Stability against breakup of α p K⁻ K⁻ μ⁻

Five point charges move in continuous three-dimensional space, with H = Σ pᵢ²/2mᵢ + Σᵢ<ⱼ qᵢqⱼ/rᵢⱼ and ħ = 1. Particles 1 to 5 are α, p, K⁻, K⁻, μ⁻, with charges +2, +1, −1, −1, −1 and masses 35.28, 8.88, 4.672, 4.672, 1 in muon masses, so that energies are in muonic hartree. Only Coulomb forces act, and nothing decays. E is the bottom of the spectrum, at zero total momentum, with identical particles symmetric in space. Labels such as 13 name groups of particles. Is there a bound state, and by how much?

All bounds are rounded outwards (lower ones down, upper ones up). Percentages come from the printed numbers and, except the first trial function's, are rounded down.

By the HVZ theorem the continuum starts at the lowest breakup into two fragments. A trial energy proves binding only against lower bounds on those. A fragment with no attraction counts as 0, and a pair with attraction −g/r and ν = 1/mᵢ + 1/mⱼ has −g²/(2ν). Triples are bounded below by a verified local energy (Barta) or by their pairs, and quadruples by a splitting into triples. Upper bounds come from Gaussians or from their own breakups. Rounded outwards:
13 (α K⁻), 14: g = 2, ν = 1/35.28 + 1/4.672, energy [−8.251310, −8.251309]
15 (α μ⁻): g = 2, ν = 1/35.28 + 1, energy [−1.944874, −1.944873]
23 (p K⁻), 24: g = 1, ν = 1/8.88 + 1/4.672, energy [−1.530673, −1.530672]
25 (p μ⁻): g = 1, ν = 1/8.88 + 1, energy [−0.449393, −0.449392]
123 (α p K⁻), 124: [−8.261200, −8.251309], not shown to be below its pair 13
125 (α p μ⁻): [−1.948760, −1.944873], not shown to be below its pair 15
134 (α K⁻ K⁻): [−11.953280, −11.928962], at least 44% below its pair 13
135 (α K⁻ μ⁻), 145: [−8.785200, −8.766582], at least 6.2% below its pair 13
234 (p K⁻ K⁻): [−1.611440, −1.599751], at least 4.5% below its pair 23
235 (p K⁻ μ⁻), 245: [−1.533440, −1.530672], not shown to be below its pair 23
1234 (α p K⁻ K⁻): [−12.139721, −11.928962]
1235 (α p K⁻ μ⁻), 1245: [−8.872226, −8.795385]
1345 (α K⁻ K⁻ μ⁻): [−12.042301, −11.928962]
2345 (p K⁻ K⁻ μ⁻): [−1.777616, −1.599751]

The breakups, up to symmetry, are:
fragments | their charges | energy
134 + 25 | 0, 0 | [−12.402673, −12.378354]
1345 + 2 | −1, +1 | [−12.042301, −11.928962]
1234 + 5 | +1, −1 | [−12.139721, −11.928962]
135 + 24 | 0, 0 | [−10.315873, −10.297254]
235 + 14 | −1, +1 | [−9.784750, −9.781981]
1235 + 4 | +1, −1 | [−8.872226, −8.795385]
123 + 45 | +2, −2 | [−8.261200, −8.251309]
234 + 15 | −1, +1 | [−3.556314, −3.544624]
125 + 34 | +2, −2 | [−1.948760, −1.944873]
2345 + 1 | −2, +2 | [−1.777616, −1.599751]
345 + 12 | −3, +3 | 0
The lowest is 134 + 25.

A first trial function is exp(−Σ aᵢⱼrᵢⱼ²), with a₁₃ = a₁₄ = 13, a₁₅ = 0.0072, a₂₃ = a₂₄ = 0.018, a₂₅ = 0.22 and the rest zero. Its kinetic energy is (3/2)Σaν ≈ (3/2)(2 × 13 × 0.2424 + 0.0072 × 1.028 + 2 × 0.018 × 0.3267 + 0.22 × 1.113) ≈ 9.85. Each ⟨1/r⟩ is √(8/(πΩ)), where Ω is the pair's resistance in a network of conductances aᵢⱼ: Ω₁₂ = 23.30, Ω₁₃ = Ω₁₄ = 0.07686, Ω₁₅ = 26.25, Ω₂₃ = Ω₂₄ = 23.31, Ω₂₅ = 4.425, Ω₃₄ = 0.1536, Ω₃₅ = Ω₄₅ = 26.26. The potential energy is 2 × 0.3306 − 4 × 5.756 − 2 × 0.3115 − 2 × 0.3305 − 0.7586 + 4.072 + 2 × 0.3114 ≈ −19.71. The total, about −9.86, is 21% short of −12.402673.

Sums of such Gaussians, symmetrized and with every aᵢⱼ locally optimized as a random search adds terms, under a growing cap on their widths, give in ball arithmetic the upper bounds U. Margins are relative, and rounded down.
Gaussians | U | margin below −12.402673 | below −12.378354 (no proof) | seconds
1 | −10.9362 | −11.9% | −11.7% | 0.08
4 | −12.2125 | −1.54% | −1.34% | 0.4
12 | −12.3507 | −0.420% | −0.224% | 1.2
35 | −12.376677 | −0.210% | −0.0136% | 2.5
100 | −12.378288 | −0.197% | −5.34×10⁻⁴% | 6.2
300 | −12.378356 | −0.197% | 1.61×10⁻⁵% | 30

The best U is 2.0×10⁻⁶ below the fragments' own upper bound, but two upper bounds prove nothing. Binding stays unproved until 134 + 25 can be shown to lie above −12.378356. A separate splitting of H into triples gives E ≥ −13.252, so the binding energy is at most 0.874.

In the last trial state (⟨1/r⟩ is rounded so as to raise the energy, and ⟨r⟩ is uncertified):
pairs | qᵢqⱼ | ⟨1/r⟩ | ⟨r⟩ | ⟨r⟩ of the pair alone
12 | +2 | 0.013182 | 96.6 | –
13, 14 | −2 | 6.9513 | 0.226 | 0.182
15 | −2 | 0.013179 | 96.6 | 0.771
23, 24 | −1 | 0.013181 | 96.6 | 0.490
25 | −1 | 0.89878 | 1.67 | 1.67
34 | +1 | 3.9474 | 0.340 | –
35, 45 | +1 | 0.013180 | 96.6 | –